One biased qubit and one mode with anisotropic coupling

With Pauli matrices X, Y, Z and an untruncated oscillator a, in units of a's quantum,
H = 0.25X + 0.5Z + a†a + [(1.5X − 0.75iY)a† + h.c.].
Bound the ground energy E from below, by sums of squares and by constraints on the ground state's moments.

Bounds are rounded outwards (lower ones down, upper ones up). Gaps and percentages come from the printed numbers, unless stated otherwise.

H is real. A Ritz state with up to 16 quanta gives E ≤ −2.5776457, which is S ≈ 2.02 below the uncoupled level at −0.559. Dropping the square A†A with A = 1.5X − 0.75iY + a leaves −2.8125 + 0.25X − 1.75Z, so E ≥ −4.5803, a gap of 0.99 S.

Any other squares A†A may be dropped too, if what remains acts on the qubit alone. Letting A combine a, a† and qubit operators of the same symmetry gives −3.1288, closing 72% of that gap. Further terms in A, the best pair first, with the runners-up in brackets:
Za and Za†: −2.6581, 96% closed (in their place, the pair with Xa would reach about −3.1264 and that with iYa −3.1288).
Xa and Xa†: −2.5991, 99% closed (in their place, the pair with iYa would reach about −2.5991).

Pruned and rounded, such a certificate is H = R + Σ Qᵢⱼvᵢ†vⱼ, with Q positive semidefinite and given by its lower triangle:
v = (1, X, iY, a, a†, Za, Za†),
Q = [0.12; 0.12, 1.31; 0.02, −0.18, 1.16; −0.07, 0.57, −0.18, 0.41; 0.07, 0.18, 0.11, 0.01, 0.07; −0.08, −0.26, 0.63, −0.07, 0, 0.43; 0.08, 0.2, 0.12, 0, 0.07, −0.01, 0.09].
Expanding reproduces H's terms with oscillators, here up to adjoints:
Xa: 0.57 + 0.18 + 0.63 + 0.12 = 1.5
iYa: 0.26 + 0.2 + 0.18 + 0.11 = 0.75
a†a: 0.41 + 0.07 + 0.43 + 0.09 = 1
a: −0.07 + 0.07 = 0
Za: −0.08 + 0.08 = 0
a²: 0.01 − 0.01 = 0
Za†a: −2·0.07 + 2·0.07 = 0
What remains is R = −2.75 + 0.01X, whose lowest eigenvalue gives E ≥ −2.76. This short version closes 91% of the first gap.

Allowing every A that is linear in the oscillator is the same as minimizing ⟨H⟩ over moments of degree 2 with all ⟨A†A⟩ ≥ 0, and gives −2.5991. An eigenstate also has ⟨[H, O]⟩ = 0, which that optimum violates. For example, with shares from unrounded bounds:
[H, Xa] = −1.5 − 0.75Z − Xa + iYa + 1.5(Za² − Za†a) has the mean 0.32. Imposed alone, it closes 68% of what is left.
[H, Za] = 0.75X − 1.5iY − 0.5iYa − Za − 1.5(Xa² − Xa†a) − 3i(Ya² + Ya†a) has the mean −0.35. Imposed alone, it closes 33% of what is left.
[H, iYa] = −0.75 − 1.5Z + Xa − iYa − 0.5Za − 3(Za² + Za†a) has the mean −0.47. Imposed alone, it closes 9.4% of what is left.
A ground state has ⟨O†[H, O]⟩ ≥ 0 as well, since O cannot lower its energy. One case limits the fourth moment:
O = a²: ⟨3Xa†²a − 1.5iYa†²a + 2a†²a²⟩ ≤ 0.

In the table O runs over the products whose commutator fits the degree, and ⟨Oᵢ†[H, Oⱼ]⟩ is a positive matrix.
constraints | moments | lower bound | gap/S | time
degree 2: squares | 13 | −2.5991 | 0.011 | 10 ms
and [H, O] | 13 | −2.5806 | 0.0015 | 20 ms
and O†[H, O] | 13 | −2.5806 | 0.0015 | 20 ms
degree 4: squares alone | 32 | −2.5991 | 0.011 | 30 ms
and O†[H, O] for O = a² | 32 | −2.5817 | 0.0020 | 20 ms
and [H, O] | 32 | −2.57848 | 4.1e-4 | 20 ms
and O†[H, O] | 32 | −2.5776480 | 1.1e-6 | 40 ms
Squares of degree 4 alone gain nothing, as their quartic terms cannot cancel. The solver's residuals are bounded with the ground state's ‖aᵏψ‖ ≤ 2.25ᵏ, which follows from taking those powers for O. Maximizing ⟨H⟩ under the last row's constraints gives E ≤ −2.30 with no trial state.

With ⟨H⟩ held below the Ritz bound, the sixth row encloses these moments of the equal mixture of ground states:
moment | first row's optimum (uncertified) | proved
⟨X⟩ | −0.789 | [−0.979, −0.968]
⟨Z⟩ | −0.038 | [−0.056, −0.054]
⟨Xa⟩ | −1.447 | [−1.451, −1.445]
⟨iYa⟩ | −0.111 | [−0.093, −0.089]
⟨a²⟩ | 2.087 | [2.099, 2.108]
⟨a†a⟩ | 2.126 | [2.16, 2.18]